Stability against breakup of charges (−1, −2, +5, −2) of masses (5, 3, 2, 1) in a plane

Four point charges move in a continuous plane, with H = Σ pᵢ²/2mᵢ + Σᵢ<ⱼ qᵢqⱼ/rᵢⱼ and ħ = 1. Particles 1 to 4 have charges −1, −2, +5, −2 and masses 5, 3, 2, 1. E is the bottom of the spectrum, at zero total momentum. Labels such as 13 name groups of particles. Is there a bound state, and by how much?

All bounds are rounded outwards (lower ones down, upper ones up). Percentages come from the printed numbers and, except the first trial function's, are rounded down.

By the HVZ theorem the continuum starts at the lowest breakup into two fragments. A trial energy proves binding only against lower bounds on those. A fragment with no attraction counts as 0, and a pair with attraction −g/r and ν = 1/mᵢ + 1/mⱼ has −2g²/ν. Triples are bounded below by a verified local energy (Barta) or by their pairs. Upper bounds come from Gaussians or from their own breakups. Rounded outwards:
13: g = 5, ν = 0.7, energy [−71.43, −71.42]
23: g = 10, ν = 5/6, energy −240
34: g = 10, ν = 1.5, energy [−133.34, −133.33]
123: [−285.88, −284.69], at least 18% below its pair 23
134: [−179.42, −178.84], at least 34% below its pair 34
234: [−308.14, −307.14], at least 27% below its pair 23

The breakups are:
fragments | their charges | energy
234 + 1 | +1, −1 | [−308.14, −307.14]
123 + 4 | +2, −2 | [−285.88, −284.69]
14 + 23 | −3, +3 | −240
134 + 2 | +2, −2 | [−179.42, −178.84]
12 + 34 | −3, +3 | [−133.34, −133.33]
13 + 24 | +4, −4 | [−71.43, −71.42]
124 + 3 | −5, +5 | 0
The lowest is 234 + 1. If the lowest breakup has oppositely charged fragments, their 1/r tail binds them. Here every breakup is of that type. So the system is bound whatever a trial function gives.

A first trial function is exp(−Σ aᵢⱼrᵢⱼ²), with a₁₃ = 15, a₂₃ = 220, a₃₄ = 27 and the rest zero. Its kinetic energy is Σaν ≈ (15 × 0.7 + 220 × 5/6 + 27 × 1.5) ≈ 234. Each ⟨1/r⟩ is √(2π/Ω), where Ω is the pair's resistance in a network of conductances aᵢⱼ: Ω₁₂ = 0.07121, Ω₁₃ = 0.06667, Ω₁₄ = 0.1037, Ω₂₃ = 0.004545, Ω₂₄ = 0.04158, Ω₃₄ = 0.03704. The potential energy is 2 × 9.393 − 5 × 9.708 + 2 × 7.784 − 10 × 37.18 + 4 × 12.29 − 10 × 13.02 ≈ −467. The total, about −233, is 24% short of −308.14.

Sums of such Gaussians, with every aᵢⱼ locally optimized as a random search adds terms, under a growing cap on their widths, give in ball arithmetic the upper bounds U. Margins are relative, and rounded down.
Gaussians | U | margin below −308.14 | below −307.14 (no proof) | seconds
1 | −244 | −20.9% | −20.6% | 0.01
3 | −296 | −3.94% | −3.63% | 0.05
8 | −318 | 3.19% | 3.53% | 0.2
20 | −324.77 | 5.39% | 5.74% | 0.6
60 | −326.55 | 5.97% | 6.31% | 1.6
200 | −326.74 | 6.03% | 6.38% | 8.7

U first passes −308.14 with eight Gaussians. The system is bound, by at least 18.6. A separate splitting of H into triples gives E ≥ −335.4, so the binding energy is at most 28.3.

In the last trial state (⟨1/r⟩ is rounded so as to raise the energy, and ⟨r⟩ is uncertified):
pairs | qᵢqⱼ | ⟨1/r⟩ | ⟨r⟩ | ⟨r⟩ of the pair alone
12 | +2 | 19.384 | 0.0905 | –
13 | −5 | 24.230 | 0.0855 | 0.0700
14 | +2 | 12.019 | 0.140 | –
23 | −10 | 46.318 | 0.0438 | 0.0417
24 | +4 | 15.105 | 0.117 | –
34 | −10 | 19.237 | 0.110 | 0.0750